# Anderson's bound from overlapping clusters, with boundary terms: 6 electrons in 5 orbitals of thietane

Thietane (C₃H₆S, SMILES C1CSC1, with its heavy atoms numbered from the left). Bond lengths in Å: S–C4 1.83; C4–H9 1.09. We keep 6 electrons in 5 atom-centred combinations of RHF/6-31G orbitals, and freeze the other 34. They are 1 = sp(C4→H9), 2 = s(H9), 3 = sp(S→C4), 4 = sp(C4→S), 5 = p(S). Only the Coulomb integrals (pp|qq) and the larger exchange integrals (pq|pq) are kept, and the mean field of the others is included in h. Off-diagonal elements of h that are smaller than 40 millihartree are dropped.

H = Σ h_pq E_pq + ½ Σ (pq|rs) (E_pq E_rs − δ_qr E_ps), where E_pq = a†_p↑ a_q↑ + a†_p↓ a_q↓. It is defined by these rounded integrals, in units of 10 millihartree, with h_pq = h_qp and (pq|rs) = (qp|rs) = (rs|pq). Any others are zero.
h11 = −240, h22 = −186, h33 = −227, h44 = −250, h55 = −202, h12 = −41, h13 = −5, h14 = −6, h15 = 7, h23 = −5, h34 = −30
(11|11) = 80, (11|22) = 49, (11|33) = 31, (11|44) = 63, (11|55) = 25, (22|22) = 82, (22|33) = 23, (22|44) = 37, (22|55) = 20, (33|33) = 57, (33|44) = 39, (33|55) = 45, (44|44) = 73, (44|55) = 29, (55|55) = 47
(14|14) = 7, (35|35) = 4

Proved bounds are rounded outwards, and the gaps between them come from the printed numbers. Means, estimates and other approximate numbers below are rounded one at a time, so a list of them can miss its exact total in the last digit, and one that shows as zero may just be small. The bounds and gains that are used to compare choices come from unrounded coefficients, so a proof with rounded ones can differ from them. Choices that are combined are tuned again together, so their gains do not simply add.

The aim is to bound the lowest energy E of 6 electrons from below. If H is a sum of terms H_c on small clusters, and each has the lowest level e_c, then every H_c − e_c is a sum of squares, and E ≥ Σ e_c. Let z1 = E_11 − 1 be the excess of electrons in orbital 1, S1 its spin, T12 = E_12 + E_21 a hop and P12 = (E_12² + E_21²)/2 a pair hop, and so on.

## A trial state

For an upper bound use a Gutzwiller state ψ. Start from the determinant with these molecular orbitals, given as unnormalized combinations of orbitals 1 to 5:
two electrons in each of (19, 20, 1, 0, 0), (0, −1, 20, 20, 0) and (−1, 1, 0, 0, 20)
Expand it in occupations of the original orbitals, and multiply each term by g_p for every doubly occupied p, with g = (1, 0.7, 0.8, 0.8, 0.9).
Summing exactly over its determinants gives ⟨z⟩ ≈ (0.11, −0.10, 0.00, 0.00, 0.99) and E ≤ −905.03.

## Making H short-ranged

Choose a few clusters so that every hop and exchange integral lies in one, preferring those whose couplings are strong and share an orbital: A = {1, 2, 3, 4} and B = {1, 2, 3, 5}. We allow at most three clusters of four orbitals, and stop sooner if an extra one would add little in that respect.
In terms of the z, H has the constant −749.5, the linear terms −35.5 z1 − 16 z2 − 62.5 z3 − 49 z4 − 61.5 z5, and the repulsion ½ Σ J_pq z_p z_q, with J_pq = (pp|qq) − ½ (pq|pq) for p ≠ q and J_pp = (pp|pp). An exchange integral also contributes (pq|pq)(P_pq − 2 S_p·S_q). The repulsion reaches beyond the clusters, so split it into a part that fits inside them and a long-ranged part W(z) that is a sum of squares when the charges add up to zero. The more is kept inside, the less is lost with W. Tuned numerically for clusters that share each term equally, and rounded, the part inside is
11.3 z1² + 20.6 z2² + z3² + 5.9 z4² + 25 z5² − 25.1 z1 z3 + 0.3 z1 z4 − 2.1 z1 z5 − 24.8 z2 z3 − 13.9 z2 z4 + 1.2 z2 z5 − 19 z3 z4 + 17.1 z3 z5
Exact elimination shows that the rest, W, is nonnegative for charges that add up to zero. So W(z − m) ≥ 0 for m = (0.1, −0.1, 0, 0, 1), which is near ⟨z⟩ and has the same sum as z. Dropping that square leaves W(z) − W(z − m), which has at most a constant and terms that are linear in z. Since Σ z = 1, we can also take a tuned chemical potential μ = −1.4 from every linear term and put it in the constant, which matters because the number of electrons in a cluster is not fixed. Then
H ≥ −750.231 − 6.16 z1 + 5.02 z2 − 34.37 z3 − 17.77 z4 − 62.27 z5 + 11.3 z1² + 20.6 z2² + z3² + 5.9 z4² + 25 z5² − 25.1 z1 z3 + 0.3 z1 z4 − 2.1 z1 z5 − 24.8 z2 z3 − 13.9 z2 z4 + 1.2 z2 z5 − 19 z3 z4 + 17.1 z3 z5 − 41 T12 − 5 T13 − 6 T14 − 14 S1·S4 + 7 P14 + 7 T15 − 5 T23 − 30 T34 − 8 S3·S5 + 4 P35

## Equal shares

Divide each term about equally among the clusters that contain it:
HA = −3.1 z1 + 2.5 z2 − 17.2 z3 − 17.77 z4 + 5.7 z1² + 10.3 z2² + 0.5 z3² + 5.9 z4² − 20.5 T12 − 12.6 z1 z3 − 2.5 T13 + 0.3 z1 z4 − 6 T14 − 14 S1·S4 + 7 P14 − 12.4 z2 z3 − 2.5 T23 − 13.9 z2 z4 − 19 z3 z4 − 30 T34
HB = −3.06 z1 + 2.52 z2 − 17.17 z3 − 62.27 z5 + 5.6 z1² + 10.3 z2² + 0.5 z3² + 25 z5² − 20.5 T12 − 12.5 z1 z3 − 2.5 T13 − 2.1 z1 z5 + 7 T15 − 12.4 z2 z3 − 2.5 T23 + 1.2 z2 z5 + 17.1 z3 z5 − 8 S3·S5 + 4 P35

| cluster | lowest level, rounded down, with its three best numbers of electrons |
| --- | --- |
| A | −83.35 with 4 (singlet); −83.35 with 6 (singlet); −80.23 with 7 (doublet) |
| B | −72.92 with 4 (singlet); −72.82 with 5 (doublet); −72.74 with 6 (singlet) |

So E ≥ −750.231 − 83.35 − 72.92 = −906.501.

## Where the clusters disagree

The bound can be low because we dropped a square, or because the separate ground states of the clusters fail to fit together into one state of all the electrons. To fit, they must at least agree about the orbitals that they share. We compare seven types of operator on those orbitals: charges, squared charges, products of charges, hops, spin couplings, pair hops and hops times charges, by which we mean (z_p + z_q) T_pq. Here are the means in those ground states, for up to three operators of each type, on which they differ most.

| operator | in each cluster | in ψ |
| --- | --- | --- |
| z1 | −0.10 in A, 0.11 in B | 0.11 |
| z2 | 0.16 in A, −0.15 in B | −0.10 |
| z3 | 0.99 in A, −0.95 in B | 0.00 |
| z3² | 0.99 in A, 0.95 in B | 0.39 |
| (z1 + z2) T12 | 0.06 in A, −0.04 in B | 0.01 |
| T13 | −0.23 in A, 0.46 in B | 0.10 |
| (z1 + z3) T13 | −0.12 in A, −0.22 in B | 0.01 |
| z2 z3 | 0.15 in A, 0.12 in B | 0.00 |
| T23 | 0.20 in A, 0.40 in B | −0.01 |
| (z2 + z3) T23 | 0.11 in A, −0.24 in B | 0.01 |

Adding x times an operator to one cluster and taking it from another leaves the sum unchanged. To first order it raises the bound by x times the difference of the means, so it should be added where its mean is larger. But that holds only until another level of a cluster becomes its lowest, which can be almost at once, as tuning μ tends to leave two levels nearly tied. So the means are only a guide. Even operators that aren't in H can be moved.

Here is the bound when some types of operator may be moved in the best way, with μ and the split of the repulsion tuned again each time (computed, not proved). With exactly equal shares it is about −906.31, and all the types together would give about −905.48. To find which of them matter, add them one at a time, best first. Stop at four, or once all the rest would gain less than 1 millihartree or 8% of the remaining gap to the upper bound. Besides rounding, two things can make a proof fall short of these bounds: its tuning favours small coefficients, and leaves W a safety margin.

Alone: charges, −905.97; squared charges, −906.15; products of charges, −906.20; hops, −905.83; spin couplings, −906.22; pair hops, −906.28; hops times charges, −906.30. Take the hops.

Adding next: charges, −905.56; squared charges, −905.70; products of charges, −905.66; spin couplings, −905.61; pair hops, −905.73; hops times charges, −905.68. Take the charges.

## A second bound

Tuned again for that choice, and rounded, the part inside is
9.5 z1² + 27 z2² + 0.5 z3² + 13.5 z4² + 17.4 z5² + 4.6 z1 z2 − 27.2 z1 z3 + 6.1 z1 z4 − 11.4 z1 z5 − 18.9 z2 z3 − 11.9 z3 z4 + 9.1 z3 z5
Exact elimination shows that the new W is also nonnegative for charges that add up to zero. With the same m, and μ = 2.7,
H ≥ −754.541 − 0.14 z1 + 2.94 z2 − 29.67 z3 − 21.06 z4 − 50.36 z5 + 9.5 z1² + 27 z2² + 0.5 z3² + 13.5 z4² + 17.4 z5² + 4.6 z1 z2 − 27.2 z1 z3 + 6.1 z1 z4 − 11.4 z1 z5 − 18.9 z2 z3 − 11.9 z3 z4 + 9.1 z3 z5 − 41 T12 − 5 T13 − 6 T14 − 14 S1·S4 + 7 P14 + 7 T15 − 5 T23 − 30 T34 − 8 S3·S5 + 4 P35

Letting the hops and charges move, and rounding, gives
HA = −18.4 z1 − 11.3 z2 − 21.1 z3 − 21.06 z4 + 4.8 z1² + 13.5 z2² + 0.3 z3² + 13.5 z4² + 2.3 z1 z2 − 20.1 T12 − 13.6 z1 z3 − 3.7 T13 + 6.1 z1 z4 − 6 T14 − 14 S1·S4 + 7 P14 − 9.4 z2 z3 − 5.6 T23 − 11.9 z3 z4 − 30 T34
HB = 18.26 z1 + 14.24 z2 − 8.57 z3 − 50.36 z5 + 4.7 z1² + 13.5 z2² + 0.2 z3² + 17.4 z5² + 2.3 z1 z2 − 20.9 T12 − 13.6 z1 z3 − 1.3 T13 − 11.4 z1 z5 + 7 T15 − 9.5 z2 z3 + 0.6 T23 + 9.1 z3 z5 − 8 S3·S5 + 4 P35

| cluster | lowest level, rounded down, with its three best numbers of electrons |
| --- | --- |
| A | −82.44 with 4 (singlet); −82.36 with 5 (doublet); −82.32 with 6 (singlet) |
| B | −68.74 with 3 (doublet); −68.72 with 4 (singlet); −68.76 with 6 (singlet) |

So E ≥ −754.541 − 82.44 − 68.76 = −905.741.

The lower bound is at most 0.72 below the upper bound. Evaluating each nonnegative part in ψ shows where that slack lies.

| part | slack |
| --- | --- |
| the dropped square W(z − m) | 0.08 |
| cluster A, above its lowest level | 0.43 |
| cluster B, above its lowest level | 0.20 |
| rounding of the total and of the rows above | 0.01 |

## Result

So, rounding outwards, −905.75 ≤ E ≤ −905.03 is proved for this Hamiltonian. The window is 0.72 wide (about 7.2 millihartree). Diagonalizing in floating point gives E ≈ −905.47, which isn't part of the proof.

# The same method for 6 electrons in 5 orbitals of thietane with its S–C4 bond stretched to 2.20 Å

Thietane (C₃H₆S, SMILES C1CSC1, with its heavy atoms numbered from the left), with its S–C4 bond stretched from 1.83 to 2.20 Å. Bond lengths in Å: C4–H9 1.08. We keep 6 electrons in 5 atom-centred combinations of RHF/6-31G orbitals, and freeze the other 34. They are 1 = sp(C4→H9), 2 = s(H9), 3 = p(S→C4), 4 = p(C4→S), 5 = p(S). Only the Coulomb integrals (pp|qq) and the larger exchange integrals (pq|pq) are kept, and the mean field of the others is included in h. Off-diagonal elements of h that are smaller than 40 millihartree are dropped.

H = Σ h_pq E_pq + ½ Σ (pq|rs) (E_pq E_rs − δ_qr E_ps), where E_pq = a†_p↑ a_q↑ + a†_p↓ a_q↓. It is defined by these rounded integrals, in units of 10 millihartree, with h_pq = h_qp and (pq|rs) = (qp|rs) = (rs|pq). Any others are zero.
h11 = −226, h22 = −181, h33 = −209, h44 = −221, h55 = −192, h12 = −42, h13 = −4, h14 = −4, h34 = −16
(11|11) = 81, (11|22) = 50, (11|33) = 26, (11|44) = 62, (11|55) = 22, (22|22) = 83, (22|33) = 21, (22|44) = 38, (22|55) = 19, (33|33) = 52, (33|44) = 31, (33|55) = 43, (44|44) = 65, (44|55) = 25, (55|55) = 47
(14|14) = 7, (35|35) = 3

The aim is to bound the lowest energy E of 6 electrons from below.

## A trial state

For an upper bound use a Gutzwiller state ψ. Start from the determinant with these molecular orbitals, given as unnormalized combinations of orbitals 1 to 5:
two electrons in each of (49, 50, 0, 1, 0), (1, −2, 50, 31, 0) and (0, 0, 0, 0, 1)
Expand it in occupations of the original orbitals, and multiply each term by g_p for every doubly occupied p, with g = (1, 0.7, 0.55, 0.8, 0.7).
Summing exactly over its determinants gives ⟨z⟩ ≈ (0.13, −0.13, 0.18, −0.18, 1.00) and E ≤ −827.30.

## Making H short-ranged

Choose a few clusters so that every hop and exchange integral lies in one, preferring those whose couplings are strong and share an orbital: A = {1, 2, 3, 4} and B = {1, 3, 4, 5}. We allow at most three clusters of four orbitals, and stop sooner if an extra one would add little in that respect.
In terms of the z, H has the constant −697, the linear terms −29 z1 − 11.5 z2 − 63.5 z3 − 36 z4 − 61 z5, and the repulsion ½ Σ J_pq z_p z_q, with J_pq = (pp|qq) − ½ (pq|pq) for p ≠ q and J_pp = (pp|pp). An exchange integral also contributes (pq|pq)(P_pq − 2 S_p·S_q). The repulsion reaches beyond the clusters, so split it into a part that fits inside them and a long-ranged part W(z) that is a sum of squares when the charges add up to zero. Tuned numerically for clusters that share each term equally, and rounded, the part inside is
4 z1² + 3.6 z2² + 8.4 z3² + 17.4 z4² + 2.5 z5² − 24.3 z1 z2 − 11.7 z1 z3 + 14.5 z1 z4 + 5.5 z1 z5 − 18.8 z2 z3 − 7.8 z2 z4 + 8.5 z3 z5 + 2.2 z4 z5
Exact elimination shows that the rest, W, is nonnegative for charges that add up to zero. So W(z − m) ≥ 0 for m = (0.1, −0.1, 0.2, −0.2, 1), which is near ⟨z⟩ and has the same sum as z. Dropping that square leaves W(z) − W(z − m), which has at most a constant and terms that are linear in z. Since Σ z = 1, we can also take a tuned chemical potential μ = −3.8 from every linear term and put it in the constant, which matters because the number of electrons in a cluster is not fixed. Then
H ≥ −723.653 − 10.09 z1 + 9.95 z2 − 26.07 z3 − 9.42 z4 − 13.41 z5 + 4 z1² + 3.6 z2² + 8.4 z3² + 17.4 z4² + 2.5 z5² − 24.3 z1 z2 − 11.7 z1 z3 + 14.5 z1 z4 + 5.5 z1 z5 − 18.8 z2 z3 − 7.8 z2 z4 + 8.5 z3 z5 + 2.2 z4 z5 − 42 T12 − 4 T13 − 4 T14 − 14 S1·S4 + 7 P14 − 16 T34 − 6 S3·S5 + 3 P35

## Equal shares

Divide each term about equally among the clusters that contain it:
HA = −5 z1 + 9.95 z2 − 13 z3 − 4.7 z4 + 2 z1² + 3.6 z2² + 4.2 z3² + 8.7 z4² − 24.3 z1 z2 − 42 T12 − 5.8 z1 z3 − 2 T13 + 7.3 z1 z4 − 2 T14 − 7 S1·S4 + 3.5 P14 − 18.8 z2 z3 − 7.8 z2 z4 − 8 T34
HB = −5.09 z1 − 13.07 z3 − 4.72 z4 − 13.41 z5 + 2 z1² + 4.2 z3² + 8.7 z4² + 2.5 z5² − 5.9 z1 z3 − 2 T13 + 7.2 z1 z4 − 2 T14 − 7 S1·S4 + 3.5 P14 + 5.5 z1 z5 − 8 T34 + 8.5 z3 z5 − 6 S3·S5 + 3 P35 + 2.2 z4 z5

| cluster | lowest level, rounded down, with its three best numbers of electrons |
| --- | --- |
| A | −83.26 with 4 (singlet); −83.26 with 5 (doublet); −76.21 with 6 (singlet) |
| B | −22.84 with 4 (singlet); −22.87 with 5 (doublet); −22.94 with 6 (singlet) |

So E ≥ −723.653 − 83.26 − 22.94 = −829.853.

## Where the clusters disagree

The bound can be low because we dropped a square, or because the separate ground states of the clusters fail to fit together into one state of all the electrons. Here are the means in those ground states, for up to three operators of each type, on which they differ most.

| operator | in each cluster | in ψ |
| --- | --- | --- |
| z1 | 0.13 in A, 0.95 in B | 0.13 |
| z3 | 0.23 in A, 0.46 in B | 0.18 |
| z4 | −0.24 in A, −0.41 in B | −0.18 |
| z1² | 0.42 in A, 0.99 in B | 0.42 |
| z3² | 0.38 in A, 0.53 in B | 0.34 |
| z4² | 0.38 in A, 0.53 in B | 0.34 |
| z1 z3 | 0.03 in A, 0.42 in B | 0.02 |
| T13 | 0.06 in A, −0.09 in B | 0.06 |
| P13 | 0.00 in A, −0.05 in B | 0.00 |
| (z1 + z3) T13 | 0.02 in A, −0.07 in B | 0.02 |
| z1 z4 | −0.04 in A, −0.46 in B | −0.02 |
| T14 | 0.07 in A, 0.21 in B | 0.10 |
| P14 | −0.01 in A, −0.19 in B | 0.00 |
| (z1 + z4) T14 | 0.00 in A, 0.13 in B | −0.01 |
| z3 z4 | −0.38 in A, −0.48 in B | −0.34 |
| T34 | 1.83 in A, 1.68 in B | 1.82 |
| S3·S4 | −0.47 in A, −0.35 in B | −0.49 |
| P34 | 0.30 in A, 0.24 in B | 0.29 |

Here is the bound when some types of operator may be moved in the best way, with μ and the split of the repulsion tuned again each time (computed, not proved). With exactly equal shares it is about −829.74, and all the types together would give about −827.71.

Alone: charges, −827.94; squared charges, −829.59; products of charges, −828.17; hops, −829.47; spin couplings, −829.50; pair hops, −829.54; hops times charges, −829.52. Take the charges.

Adding next: squared charges, −827.91; products of charges, −827.86; hops, −827.85; spin couplings, −827.78; pair hops, −827.91; hops times charges, −827.89. Take the spin couplings.

## A second bound

Tuned again for that choice, and rounded, the part inside is
0.3 z1² + 13.9 z2² + 30.1 z3² + 9.7 z4² + 19.7 z5² − 17.7 z1 z2 − 7.5 z1 z3 − 2 z1 z4 − 9.5 z1 z5 − 10 z2 z4 + 12.4 z3 z4 + 45.8 z3 z5 + 2.4 z4 z5
Exact elimination shows that the new W is also nonnegative for charges that add up to zero. With the same m, and μ = 2.2,
H ≥ −694.475 − 3.83 z1 + 1.15 z2 − 74.11 z3 − 19.75 z4 − 59.73 z5 + 0.3 z1² + 13.9 z2² + 30.1 z3² + 9.7 z4² + 19.7 z5² − 17.7 z1 z2 − 7.5 z1 z3 − 2 z1 z4 − 9.5 z1 z5 − 10 z2 z4 + 12.4 z3 z4 + 45.8 z3 z5 + 2.4 z4 z5 − 42 T12 − 4 T13 − 4 T14 − 14 S1·S4 + 7 P14 − 16 T34 − 6 S3·S5 + 3 P35

Letting the charges and spin couplings move, and rounding, gives
HA = −13.6 z1 + 1.15 z2 − 15.5 z3 − 10.5 z4 + 0.1 z1² + 13.9 z2² + 15.1 z3² + 4.8 z4² − 17.7 z1 z2 − 42 T12 − 3.8 z1 z3 − 2 T13 + 6.1 S1·S3 − z1 z4 − 2 T14 − 5.2 S1·S4 + 3.5 P14 − 10 z2 z4 + 6.2 z3 z4 − 8 T34 − 0.3 S3·S4
HB = 9.77 z1 − 58.61 z3 − 9.25 z4 − 59.73 z5 + 0.2 z1² + 15 z3² + 4.9 z4² + 19.7 z5² − 3.7 z1 z3 − 2 T13 − 6.1 S1·S3 − z1 z4 − 2 T14 − 8.8 S1·S4 + 3.5 P14 − 9.5 z1 z5 + 6.2 z3 z4 − 8 T34 + 0.3 S3·S4 + 45.8 z3 z5 − 6 S3·S5 + 3 P35 + 2.4 z4 z5

| cluster | lowest level, rounded down, with its three best numbers of electrons |
| --- | --- |
| A | −81.89 with 4 (singlet); −81.91 with 5 (doublet); −70.22 with 6 (singlet) |
| B | −51.61 with 4 (triplet); −51.58 with 5 (doublet); −51.49 with 6 (singlet) |

So E ≥ −694.475 − 81.91 − 51.61 = −827.995.

The lower bound is at most 0.70 below the upper bound.

| part | slack |
| --- | --- |
| the dropped square W(z − m) | 0.08 |
| cluster A, above its lowest level | 0.34 |
| cluster B, above its lowest level | 0.27 |
| rounding of the total and of the rows above | 0.01 |

## Result

So, rounding outwards, −828.00 ≤ E ≤ −827.30 is proved for this Hamiltonian. The window is 0.70 wide (about 7.0 millihartree). Diagonalizing in floating point gives E ≈ −827.71, which isn't part of the proof.

# The same method for 6 electrons in 5 orbitals of thietane with its S–C4 bond stretched to 2.60 Å

Thietane (C₃H₆S, SMILES C1CSC1, with its heavy atoms numbered from the left), with its S–C4 bond stretched from 1.83 to 2.60 Å. Bond lengths in Å: C4–H9 1.08. We keep 6 electrons in 5 atom-centred combinations of RHF/6-31G orbitals, and freeze the other 34. They are 1 = sp(C4→H9), 2 = s(H9), 3 = p(S→C4), 4 = p(C4→S), 5 = p(S). Only the Coulomb integrals (pp|qq) and the larger exchange integrals (pq|pq) are kept, and the mean field of the others is included in h. Off-diagonal elements of h that are smaller than 40 millihartree are dropped.

H = Σ h_pq E_pq + ½ Σ (pq|rs) (E_pq E_rs − δ_qr E_ps), where E_pq = a†_p↑ a_q↑ + a†_p↓ a_q↓. It is defined by these rounded integrals, in units of 10 millihartree, with h_pq = h_qp and (pq|rs) = (qp|rs) = (rs|pq). Any others are zero.
h11 = −213, h22 = −174, h33 = −193, h44 = −197, h55 = −184, h12 = −42, h34 = −8
(11|11) = 81, (11|22) = 50, (11|33) = 22, (11|44) = 61, (11|55) = 19, (22|22) = 83, (22|33) = 19, (22|44) = 37, (22|55) = 17, (33|33) = 48, (33|44) = 25, (33|55) = 41, (44|44) = 61, (44|55) = 21, (55|55) = 46
(14|14) = 7, (35|35) = 3

The aim is to bound the lowest energy E of 6 electrons from below.

## A trial state

For an upper bound use a Gutzwiller state ψ. Start from the determinant with these molecular orbitals, given as unnormalized combinations of orbitals 1 to 5:
two electrons in each of (20, 17, 0, 0, 0), (0, 0, 20, 11, 0) and (0, 0, 0, 0, 1)
Expand it in occupations of the original orbitals, and multiply each term by g_p for every doubly occupied p, with g = (0.85, 0.85, 0.5, 0.5, 1).
Summing exactly over its determinants gives ⟨z⟩ ≈ (0.14, −0.14, 0.26, −0.26, 1.00) and E ≤ −774.94.

## Making H short-ranged

Choose a few clusters so that every hop and exchange integral lies in one, preferring those whose couplings are strong and share an orbital: A = {1, 2, 3, 4} and B = {1, 3, 4, 5}. We allow at most three clusters of four orbitals, and stop sooner if an extra one would add little in that respect.
In terms of the z, H has the constant −654, the linear terms −24 z1 − 9.5 z2 − 63.5 z3 − 26 z4 − 64.5 z5, and the repulsion ½ Σ J_pq z_p z_q, with J_pq = (pp|qq) − ½ (pq|pq) for p ≠ q and J_pp = (pp|pp). An exchange integral also contributes (pq|pq)(P_pq − 2 S_p·S_q). The repulsion reaches beyond the clusters, so split it into a part that fits inside them and a long-ranged part W(z) that is a sum of squares when the charges add up to zero. Tuned numerically for clusters that share each term equally, and rounded, the part inside is
3.1 z1² + 3 z2² + 13.1 z3² + 23 z4² + 2.6 z5² − 25.8 z1 z2 + 22.5 z1 z4 + 4.8 z1 z5 − 5.4 z2 z3 + 10.7 z3 z4 + 10.5 z3 z5 + 5.2 z4 z5
Exact elimination shows that the rest, W, is nonnegative for charges that add up to zero. So W(z − m) ≥ 0 for m = (0.1, −0.1, 0.3, −0.3, 1), which is near ⟨z⟩ and has the same sum as z. Dropping that square leaves W(z) − W(z − m), which has at most a constant and terms that are linear in z. Since Σ z = 1, we can also take a tuned chemical potential μ = −8.5 from every linear term and put it in the constant, which matters because the number of electrons in a cluster is not fixed. Then
H ≥ −686.938 − 5.3 z1 + 12.1 z2 − 23.99 z3 − 2.11 z4 − 11.52 z5 + 3.1 z1² + 3 z2² + 13.1 z3² + 23 z4² + 2.6 z5² − 25.8 z1 z2 + 22.5 z1 z4 + 4.8 z1 z5 − 5.4 z2 z3 + 10.7 z3 z4 + 10.5 z3 z5 + 5.2 z4 z5 − 42 T12 − 14 S1·S4 + 7 P14 − 8 T34 − 6 S3·S5 + 3 P35

## Equal shares

Divide each term about equally among the clusters that contain it:
HA = −2.6 z1 + 12.1 z2 − 12 z3 − 1.1 z4 + 1.6 z1² + 3 z2² + 6.5 z3² + 11.5 z4² − 25.8 z1 z2 − 42 T12 + 11.3 z1 z4 − 7 S1·S4 + 3.5 P14 − 5.4 z2 z3 + 5.3 z3 z4 − 4 T34
HB = −2.7 z1 − 11.99 z3 − 1.01 z4 − 11.52 z5 + 1.5 z1² + 6.6 z3² + 11.5 z4² + 2.6 z5² + 11.2 z1 z4 − 7 S1·S4 + 3.5 P14 + 4.8 z1 z5 + 5.4 z3 z4 − 4 T34 + 10.5 z3 z5 − 6 S3·S5 + 3 P35 + 5.2 z4 z5

| cluster | lowest level, rounded down, with its three best numbers of electrons |
| --- | --- |
| A | −62.25 with 3 (doublet); −76.92 with 4 (singlet); −77.02 with 5 (doublet) |
| B | −14.03 with 4 (singlet); −14.09 with 5 (doublet); −14.14 with 6 (singlet) |

So E ≥ −686.938 − 77.02 − 14.14 = −778.098.

## Where the clusters disagree

The bound can be low because we dropped a square, or because the separate ground states of the clusters fail to fit together into one state of all the electrons. Here are the means in those ground states, for up to three operators of each type, on which they differ most.

| operator | in each cluster | in ψ |
| --- | --- | --- |
| z1 | 0.07 in A, 0.96 in B | 0.14 |
| z3 | 0.95 in A, 0.66 in B | 0.26 |
| z4 | 0.05 in A, −0.62 in B | −0.26 |
| z1² | 0.41 in A, 1.00 in B | 0.43 |
| z3² | 0.95 in A, 0.67 in B | 0.31 |
| z4² | 0.05 in A, 0.67 in B | 0.31 |
| z1 z3 | 0.07 in A, 0.62 in B | 0.04 |
| z1 z4 | 0.00 in A, −0.66 in B | −0.04 |
| P14 | 0.00 in A, −0.23 in B | 0.00 |
| z3 z4 | 0.00 in A, −0.63 in B | −0.31 |
| T34 | 0.44 in A, 1.43 in B | 1.63 |
| S3·S4 | 0.00 in A, −0.24 in B | −0.52 |
| P34 | 0.00 in A, 0.14 in B | 0.17 |
| (z3 + z4) T34 | 0.44 in A, 0.00 in B | 0.00 |

Here is the bound when some types of operator may be moved in the best way, with μ and the split of the repulsion tuned again each time (computed, not proved). With exactly equal shares it is about −777.82, and all the types together would give about −775.42.

Alone: charges, −775.72; squared charges, −777.44; products of charges, −775.92; hops, −777.75; spin couplings, −777.41; pair hops, −777.69; hops times charges, −777.78. Take the charges.

Adding next: squared charges, −775.71; products of charges, −775.71; hops, −775.69; spin couplings, −775.42; pair hops, −775.71; hops times charges, −775.72. Take the spin couplings.

## A second bound

Tuned again for that choice, and rounded, the part inside is
0.3 z1² + 5.1 z2² + 28.7 z3² + 4 z4² + 28.7 z5² − 26.5 z1 z2 − 3.9 z1 z3 − 1.8 z1 z5 − 3.1 z2 z3 − 16.7 z2 z4 + 3.3 z3 z4 + 50.4 z3 z5 + 0.8 z4 z5
Exact elimination shows that the new W is also nonnegative for charges that add up to zero. With the same m, and μ = −14.6,
H ≥ −653.96 + 2.31 z1 + 12.99 z2 − 68.75 z3 − 0.21 z4 − 70.25 z5 + 0.3 z1² + 5.1 z2² + 28.7 z3² + 4 z4² + 28.7 z5² − 26.5 z1 z2 − 3.9 z1 z3 − 1.8 z1 z5 − 3.1 z2 z3 − 16.7 z2 z4 + 3.3 z3 z4 + 50.4 z3 z5 + 0.8 z4 z5 − 42 T12 − 14 S1·S4 + 7 P14 − 8 T34 − 6 S3·S5 + 3 P35

Letting the charges and spin couplings move, and rounding, gives
HA = −0.1 z1 + 12.99 z2 − 13.5 z3 − 4.9 z4 + 0.1 z1² + 5.1 z2² + 14.3 z3² + 2 z4² − 26.5 z1 z2 − 42 T12 − 1.9 z1 z3 + 0.6 S1·S3 − 12.6 S1·S4 + 3.5 P14 − 3.1 z2 z3 − 16.7 z2 z4 + 1.6 z3 z4 − 4 T34
HB = 2.41 z1 − 55.25 z3 + 4.69 z4 − 70.25 z5 + 0.2 z1² + 14.4 z3² + 2 z4² + 28.7 z5² − 2 z1 z3 − 0.6 S1·S3 − 1.4 S1·S4 + 3.5 P14 − 1.8 z1 z5 + 1.7 z3 z4 − 4 T34 + 50.4 z3 z5 − 6 S3·S5 + 3 P35 + 0.8 z4 z5

| cluster | lowest level, rounded down, with its three best numbers of electrons |
| --- | --- |
| A | −75.38 with 4 (singlet); −75.37 with 5 (doublet); −70.26 with 6 (singlet) |
| B | −46.21 with 3 (doublet); −46.19 with 4 (singlet); −46.21 with 5 (doublet) |

So E ≥ −653.96 − 75.38 − 46.21 = −775.55.

The lower bound is at most 0.61 below the upper bound.

| part | slack |
| --- | --- |
| the dropped square W(z − m) | 0.07 |
| cluster A, above its lowest level | 0.41 |
| cluster B, above its lowest level | 0.12 |
| rounding of the total and of the rows above | 0.01 |

## Result

So −775.55 ≤ E ≤ −774.94 is proved for this Hamiltonian. The window is 0.61 wide (about 6.1 millihartree). Diagonalizing in floating point gives E ≈ −775.42, which isn't part of the proof.